Blume–Capel model on the ABC-stacked triangular lattice, with J₁, J₂, J₃, J₄, h and D

The infinite ABC-stacked triangular lattice consists of the integer points (x, y, z) with x − y ≡ z mod 3, with metric R² = x² + xy + y² + 4z². Each site has a spin S = 0 or ±1, and H = Σ J SᵢSⱼ + Σ D Sᵢ² − Σ h Sᵢ, counting each pair once, with couplings labelled by symmetry class.

class | R² | example | pairs per site
1 | 3 | (0,0,0) to (1,1,0) | 3
2 | 5 | (0,0,0) to (1,0,1) | 3
3 | 8 | (0,0,0) to (0,2,1) | 3
4 | 9 | (0,0,0) to (3,0,0) | 3

Bound the ground-state energy per site, E₀, for (J₁, J₂, J₃, J₄, h, D) = (4, 1, 1, −2, 24, 11), (5, 4, 2, −1, 51, 1), (8, 5, 3, 2, 42, −1) and (6, 2, 2, 3, 74, 1).

With spatial averages M = ⟨S⟩, Q = ⟨S²⟩ and C = ⟨SᵢSⱼ⟩, the energy per site is E = 3J₁C₁ + 3J₂C₂ + 3J₃C₃ + 3J₄C₄ − hM + DQ. An inequality that holds in every state of a small cluster can be averaged over all the cluster's symmetry images. That makes it a linear constraint on these moments in any configuration, periodic or not. Below, a, b, c, … are the values on a cluster's sites, in order, and brackets give the classes of their pairs. Each step adds a constraint that the last optimum violates, and minimizes E again. The steps were picked from a wider search, with the final certificate known.

For (4, 1, 1, −2, 24, 11), E = −24M + 11Q + 12C₁ + 3C₂ + 3C₃ − 6C₄. Term by term, E ≥ −48 at the moments (M, Q, C₁, C₂, C₃, C₄) = (1, 0, −1, −1, −1, 1).
On the site a (0,0,0), the integer N = a has ⟨N⟩ = M and ⟨N²⟩ = Q, so N(N−1) ≥ 0 gives L₁ = −M + Q ≥ 0. It was −1 at the last optimum; now linear programming gives E ≥ −37 at (1, 1, −1, −1, −1, 1).
On (0,0,0), (1,1,0) [in class 1], −a − b + ab ≥ −1 in all 3² states, so L₂ = 1 − 2M + C₁ ≥ 0. It was −2; now E ≥ −24 at (0, 0, −1, −1, −1, 1).
On (0,0,0), (3,0,0) [in class 4], (a−b)(a−b−1) ≥ 0 gives L₃ = Q − C₄ ≥ 0. It was −1; now E ≥ −18 at (0, 0, −1, −1, −1, 0).
On the equilateral triangle a (2,−1,0), b (0,0,0), c (1,1,0) [all pairs in class 1], (a+b+c−1)(a+b+c−2) ≥ 0 gives L₄ = 2 − 9M + 3Q + 6C₁ ≥ 0. It was −4; now E ≥ −44/3 at (2/3, 2/3, 1/3, −1, −1, 2/3).
On the octahedron a (0,0,0), b (1,1,0), c (−1,2,0), d (1,0,1), e (−1,1,1), f (0,2,1) [ab, ac, bc, de, df, ef in class 1; ad, ae, bd, bf, ce, cf in 2; af, be, cd in 3], N = a+b+c+d+e+f has ⟨N⟩ = 6M and ⟨N²⟩ = 6Q + 12C₁ + 12C₂ + 6C₃, so (N−3)(N−4) ≥ 0 gives L₅ = 2 − 7M + Q + 2C₁ + 2C₂ + C₃ ≥ 0. It was −13/3; now E ≥ −17/2 at (1/3, 1, −1/3, 1/2, −1, 1).
On (0,0,0), (3,0,0), (1,0,1) [ac in 2; bc in 3; ab in 4], a² + b² − 2ab − ac + bc ≥ 0 in all 3³ states, so L₆ = 2Q − C₂ + C₃ − 2C₄ ≥ 0. It was −3/2; now E ≥ −71/9 at (−1/9, 1, −1, −16/27, −16/27, 1).
On the sites of L₅, N = a+b+c+d+e+f has ⟨N⟩ = 6M and ⟨N²⟩ = 6Q + 12C₁ + 12C₂ + 6C₃, so (N−2)(N−3) ≥ 0 gives L₇ = 1 − 5M + Q + 2C₁ + 2C₂ + C₃ ≥ 0. It was −11/9; now E ≥ −13/2 at (1/2, 5/6, 0, 2/9, 2/9, 5/6).
The certificate is E + 13/2 = 2L₂ + 4L₃ + L₄ + (1/2)L₅ + L₆ + (3/2)L₇, in which no term is negative. From above, a search of periodic cells suggests S = −1 where 2x + z ≡ 0 mod 6; S = 0 for 1; otherwise S = +1 (6-site cell). Per cell SᵢSⱼ sums to 0 over 18, 4 over 18, 4 over 18 and 15 over 18 pairs, which matches the optimum, so E₀ = −13/2.
Relative to the ordering energy (a uniformly random configuration’s energy minus this one’s), 22/3 + 13/2 = 83/6, the gap went 300%, 220%, 127%, 83%, 59%, 14%, 10%, 0, and dropping one constraint reopens it to 1.2% (L₂), 13% (L₃), 25% (L₄), 1.2% (L₅), 13% (L₆) or 10% (L₇). For general couplings the multipliers are 3J₁ − 6J₄ − 2D on L₂, 2J₂ − 4J₃ − 3J₄ on L₃, (3J₄ + D − J₂ − J₃)/3 on L₄, (3J₄ + h + D − 6J₁ − 2J₂ − 2J₃)/2 on L₅, 2J₃ − J₂ on L₆ and (6J₁ + 4J₂ + 4J₃ − 3J₄ − h − D)/2 on L₇. Varying h alone, the proof holds for 23 ≤ h ≤ 27. Below 23 the structure is beaten by S = −1 where y ≡ 0 mod 3; otherwise S = +1 (3-site cell), with moments (1/3, 1, −1/3, 1/9, 1/9, 1). Above 27 it is beaten by S = 0 where y ≡ 0 mod 3; otherwise S = +1 (3-site cell), with moments (2/3, 2/3, 1/3, 4/9, 4/9, 2/3).

For (5, 4, 2, −1, 51, 1), E = −51M + Q + 15C₁ + 12C₂ + 6C₃ − 3C₄. With L₁ to L₇, E ≥ −26 at (1, 1, 1, 1/2, 1, 1).
On (0,0,0), (1,0,1) [in class 2], (a+b−1)(a+b−2) ≥ 0 gives L₈ = 1 − 3M + Q + C₂ ≥ 0. It was −1/2; now E ≥ −51/2 at (5/6, 1, 2/3, 1/2, 1/2, 1).
On (0,0,0), (0,2,1) [in class 3], −a − b + ab ≥ −1 in all 3² states, so L₉ = 1 − 2M + C₃ ≥ 0. It was −1/6; now E ≥ −127/5 at (4/5, 1, 3/5, 2/5, 3/5, 1).
On the sites of L₈, −a − b + ab ≥ −1 in all 3² states, so L₁₀ = 1 − 2M + C₂ ≥ 0. It was −1/5; now E ≥ −25 at (2/3, 1, 1/3, 1/3, 1/3, 1).
The certificate is E + 25 = 5L₂ + 5L₅ + L₉ + 2L₁₀ + 4(1 − Q) + 3(1 − C₄). Take S = −1 where 2x + z ≡ 0 mod 6; otherwise S = +1 (6-site cell). Per cell SᵢSⱼ sums to 6 over 18, 6 over 18, 6 over 18 and 18 over 18 pairs, which matches the optimum, so E₀ = −25.
Relative to the ordering energy, 2/3 + 25 = 77/3, the gap went 3.9%, 1.9%, 1.6%, 0, and dropping one constraint reopens it to 4.9% (L₂), 3.9% (L₅) or 1.6% (L₁₀). Dropping just L₉ costs nothing. As C₁ = 1/3 − (1/3)L₂ + (2/3)L₅ − (2/3)L₉ − (4/3)L₁₀ + (2/3)(1 − Q), any configuration within ε of E₀ has 1/3 − (2/3)ε ≤ C₁ ≤ 1/3 + (1/6)ε.

For (8, 5, 3, 2, 42, −1), E = −42M − Q + 24C₁ + 15C₂ + 9C₃ + 6C₄. With L₁ to L₁₀, E ≥ −32 at (−1/9, 1, −1, 2/9, −1, −1).
On the rhombus a (2,−1,0), b (0,0,0), c (3,0,0), d (1,1,0), add these lines, whose means follow the arrows:
  −(a + b + c + d) → −4M
  ab + ac + ad + bd + cd → 5C₁
  bc → C₄
Over 3⁴ states the least sum is −2, so L₁₁ = 2 − 4M + 5C₁ + C₄ ≥ 0. It was −32/9; now E ≥ −449/17 at (−7/17, 1, −9/17, −1, −1, −1).
On the centred triangle a (0,0,0), b (3,0,0), c (1,1,0), d (0,3,0), add:
  −(a + b + c + d) → −4M
  ac + bc + cd → 3C₁
  ab + ad + bd → 3C₄
Over 3⁴ states the least sum is −2, so L₁₂ = 2 − 4M + 3C₁ + 3C₄ ≥ 0. It was −16/17; now E ≥ −25 at (−5/11, 1, −7/11, −1, −1, −7/11).
On the sites of L₅, N = a+b+c+d+e+f has ⟨N⟩ = 6M and ⟨N²⟩ = 6Q + 12C₁ + 12C₂ + 6C₃, so (N−1)(N−2) ≥ 0 gives L₁₃ = 1 − 9M + 3Q + 6C₁ + 6C₂ + 3C₃ ≥ 0. It was −52/11; now E ≥ −59/3 at (1/3, 1, −1/9, 1/9, −1/3, −1/9).
The certificate is E + 59/3 = (13/4)L₇ + (3/2)L₉ + (3/4)L₁₁ + (7/4)L₁₂ + (17/12)L₁₃ + (17/2)(1 − Q). Take S = −1 where 7x + 2y − z ≡ 0, 6 mod 18; otherwise S = +1 (6-site cell). Per cell SᵢSⱼ sums to −2 over 18, 2 over 18, −6 over 18 and −2 over 18 pairs, which matches the optimum, so E₀ = −59/3.
Relative to the ordering energy, −2/3 + 59/3 = 19, the gap went 65%, 36%, 28%, 0, and dropping one constraint reopens it to 2.9% (L₇), 5.3% (L₉), 3.5% (L₁₁), 20% (L₁₂) or 28% (L₁₃). The simpler choice of S = −1 where 4x + 2y − z ≡ 0 mod 9; otherwise S = +1 (3-site cell) has moments (1/3, 1, 1/9, −1/3, 1/9, −1/3), so the certificate's nonzero terms are L₉ = 4/9 and L₁₁ = 8/9, and it lies (3/2)·(4/9) + (3/4)·(8/9) = 4/3 above the lower bound.

For (6, 2, 2, 3, 74, 1), E = −74M + Q + 18C₁ + 6C₂ + 6C₃ + 9C₄. With L₁ to L₁₃, E ≥ −46 at (1, 1, 1, 1, 1, −1/3).
On the sites of L₃, −a − b + ab ≥ −1 in all 3² states, so L₁₄ = 1 − 2M + C₄ ≥ 0. It was −4/3; now E ≥ −106/3 at (2/3, 1, 1/3, 1/3, 1/3, 1/3).
The certificate is E + 106/3 = (46/3)L₂ + (4/3)L₅ + (14/3)L₉ + (10/3)L₁₀ + 9L₁₄ + (1/3)(1 − Q). Take S = −1 where 7x + 2y − z ≡ 0 mod 18; otherwise S = +1 (6-site cell). Per cell SᵢSⱼ sums to 6 over 18, 6 over 18, 6 over 18 and 6 over 18 pairs, which matches the optimum, so E₀ = −106/3.
Relative to the ordering energy, 2/3 + 106/3 = 36, the gap went 30%, 0, and dropping one constraint reopens it to 13% (L₂), 0.93% (L₅), 7.4% (L₉), 1.9% (L₁₀) or 30% (L₁₄). For general couplings the multipliers are (2h − 3J₁ − 12J₂ − 12J₃ − 12J₄)/3 on L₂, (6J₁ + 6J₂ + 6J₃ + 6J₄ − h)/3 on L₅, (3J₃ + h − 6J₁ − 6J₂ − 6J₄)/3 on L₉, (2h − 12J₁ − 3J₂ − 12J₃ − 12J₄)/3 on L₁₀, 3J₄ on L₁₄ and (6J₁ + 6J₂ + 6J₃ + 6J₄ − h − 3D)/3 on (1 − Q). Varying h alone, the proof holds for 69 ≤ h ≤ 75.

The searches whose results were kept took 0.9 s.